Barta's rule for the spin-1/2 XXZ model on a graph of six sites and eleven bonds

The bonds ⟨ij⟩ are 1–2, 1–3, 1–4, 1–5, 2–4, 2–6, 3–4, 3–5, 3–6, 4–5, 5–6. H = Σ J [SᵢˣSⱼˣ + SᵢʸSⱼʸ + Δ SᵢᶻSⱼᶻ], in the sector whose total Sᶻ is N below its maximum. Does Barta's rule, that E₀ ≥ min Hψ/ψ for positive ψ, apply to the lowest level E₀ of the sector named? Enclose that level.
  (a) N = 3; J = 4; Δ = 1; odd under the site swap (1 3)(2 6)(4 5), odd under the site swap (1 5)(2 6)(3 4) and odd under ↑ ↔ ↓
  (b) N = 3; J = 4; Δ = 0; odd under the site swap (1 3)(2 6)(4 5), odd under the site swap (1 5)(2 6)(3 4) and odd under ↑ ↔ ↓
  (c) N = 3; J = 16 on 2–6 and 4 elsewhere; Δ = 1; odd under the site swap (1 3)(2 6)(4 5), odd under the site swap (1 5)(2 6)(3 4) and odd under ↑ ↔ ↓

Bounds are rounded outwards (lower ones down, upper ones up). Percentages come from the rounded numbers as printed.

(a) The amplitudes (with their weights) are ψ₁ on ↓↓↓↑↑↑ (4), ψ₂ on ↓↓↑↓↑↑ (2), ψ₃ on ↓↓↑↑↓↑ (4), ψ₄ on ↓↓↑↑↑↓ (8), ψ₅ on ↓↑↑↓↑↓ (2). The weight w counts the configurations that share an amplitude, up to a sign. H is symmetric for the squared norm Σ wψ², and ⟨H⟩ = Σ wψ(Hψ)/Σ wψ². Now
  (Hψ)₁ = −5ψ₁ + 2ψ₂ + 4ψ₃ + 4ψ₄ − 2ψ₅
  (Hψ)₂ = 4ψ₁ + ψ₂ + 4ψ₃ + 2ψ₅
  (Hψ)₃ = 4ψ₁ + 2ψ₂ − 5ψ₃ + 4ψ₄ − 2ψ₅
  (Hψ)₄ = 2ψ₁ + 2ψ₃ − 3ψ₄ + 2ψ₅
  (Hψ)₅ = −4ψ₁ + 2ψ₂ − 4ψ₃ + 8ψ₄ − 7ψ₅
The rule needs every off-diagonal element of H to be negative or zero. Around ψ₂ → ψ₁ → ψ₃ → ψ₂ the elements are 4, 4, 2. An odd number are positive, and changing the signs of amplitudes keeps the elements' product. So they cannot all be made negative, and the rule does not apply.

For an upper bound, ψ = (1, −1, 1, −1, 3) has Hψ = (−13, 13, −13, 13, −39) and ⟨H⟩ = (−52 − 26 − 52 − 104 − 234)/(4 + 2 + 4 + 8 + 18) = −13. Yet (1, 2, 2, 2, 1) goes to (13, 16, 4, 2, 1), from which the rule would give the false E₀ ≥ 1.

Making every off-diagonal element negative can only lower E₀, as replacing ψ by |ψ| shows, and then the rule holds. That matrix maps (7, 5, 7, 4, 11) to (−111, −73, −111, −62, −175), so E₀ ≥ −175/11 ≥ −15.9091. Completing squares keeps the signs:
  ⟨ψ|H + 13|ψ⟩ = (16/5)(ψ₁ + ψ₃ + 5ψ₄ + ψ₅)² + (4/7)(2ψ₁ + 7ψ₂ + 2ψ₃ + ψ₅)² + (72/35)(−3ψ₁ − 3ψ₃ + 2ψ₅)² + 8(ψ₁ − ψ₃)² ≥ 0,
so E₀ ≥ −13. The bounds meet, so E₀ = −13.

(b) Now
  (Hψ)₁ = −2ψ₁ + 2ψ₂ + 4ψ₃ + 4ψ₄ − 2ψ₅
  (Hψ)₂ = 4ψ₁ + 4ψ₃ + 2ψ₅
  (Hψ)₃ = 4ψ₁ + 2ψ₂ − 2ψ₃ + 4ψ₄ − 2ψ₅
  (Hψ)₄ = 2ψ₁ + 2ψ₃ − 2ψ₄ + 2ψ₅
  (Hψ)₅ = −4ψ₁ + 2ψ₂ − 4ψ₃ + 8ψ₄
Around ψ₂ → ψ₁ → ψ₃ → ψ₂ the elements are 4, 4, 2, so again the rule does not apply.

For an upper bound, ψ = (5, −7, 5, −6, 11) has Hψ = (−50, 62, −50, 54, −102) and ⟨H⟩ = (−1000 − 868 − 1000 − 2592 − 2244)/(100 + 98 + 100 + 288 + 242) = −214/23 ≤ −9.3043. Yet (1, 2, 1, 1, 1) goes to (8, 10, 8, 4, 4), from which the rule would give the false E₀ ≥ 4.

With its off-diagonal elements made negative, H maps (10, 9, 10, 6, 12) to (−126, −104, −126, −76, −146), so E₀ ≥ −38/3 ≥ −12.6667. Better,
  ⟨ψ|H + 10|ψ⟩ = 4(ψ₁ + ψ₃ + 4ψ₄ + ψ₅)² + (−3ψ₁ + ψ₂ − 3ψ₃ + 4ψ₅)² + (1/19)(19ψ₁ + 11ψ₂ + 3ψ₃)² + (88/19)(ψ₂ + 2ψ₃)² + 8ψ₂² ≥ 0,
so E₀ ≥ −10.

Hence −10 ≤ E₀ ≤ −9.3043, a gap of 7.5% of the trial energy's depth below the best unsymmetrized configuration (at 0). Numerically (uncertified) E₀ ≈ −9.3155, so the lower bound has 98% of the slack.

(c) Now
  (Hψ)₁ = −14ψ₁ + 2ψ₂ + 4ψ₃ + 4ψ₄ − 2ψ₅
  (Hψ)₂ = 4ψ₁ − 2ψ₂ + 4ψ₃ + 8ψ₅
  (Hψ)₃ = 4ψ₁ + 2ψ₂ − 14ψ₃ + 4ψ₄ − 2ψ₅
  (Hψ)₄ = 2ψ₁ + 2ψ₃ + 2ψ₅
  (Hψ)₅ = −4ψ₁ + 8ψ₂ − 4ψ₃ + 8ψ₄ − 10ψ₅
Around ψ₂ → ψ₁ → ψ₃ → ψ₂ the elements are 4, 4, 2, so again the rule does not apply.

For an upper bound, ψ = (2, −3, 2, −1, 5) has Hψ = (−40, 62, −40, 18, −98) and ⟨H⟩ = (−320 − 372 − 320 − 144 − 980)/(16 + 18 + 16 + 8 + 50) = −178/9 ≤ −19.7777. Yet (1, 3, 1, 3, 2) goes to (4, 18, 4, 8, 20), from which the rule would give the false E₀ ≥ 8/3.

With its off-diagonal elements made negative, H maps (7, 6, 7, 2, 9) to (−164, −140, −164, −46, −210), so E₀ ≥ −164/7 ≥ −23.4286. Better,
  ⟨ψ|H + 20|ψ⟩ = (4/9)(2ψ₁ + 9ψ₂ + 2ψ₃ + 4ψ₅)² + (8/5)(ψ₁ + ψ₃ + 10ψ₄ + ψ₅)² + (2/1305)(116ψ₁ + 71ψ₃ − 74ψ₅)² + (4/609)(−37ψ₃ + 21ψ₅)² + (82/21)ψ₃² ≥ 0,
so E₀ ≥ −20.

Hence −20 ≤ E₀ ≤ −19.7777, a gap of 2.3% of the trial energy's depth below the best unsymmetrized configuration (at −10). Numerically E₀ ≈ −19.7980, so the lower bound has 91% of the slack.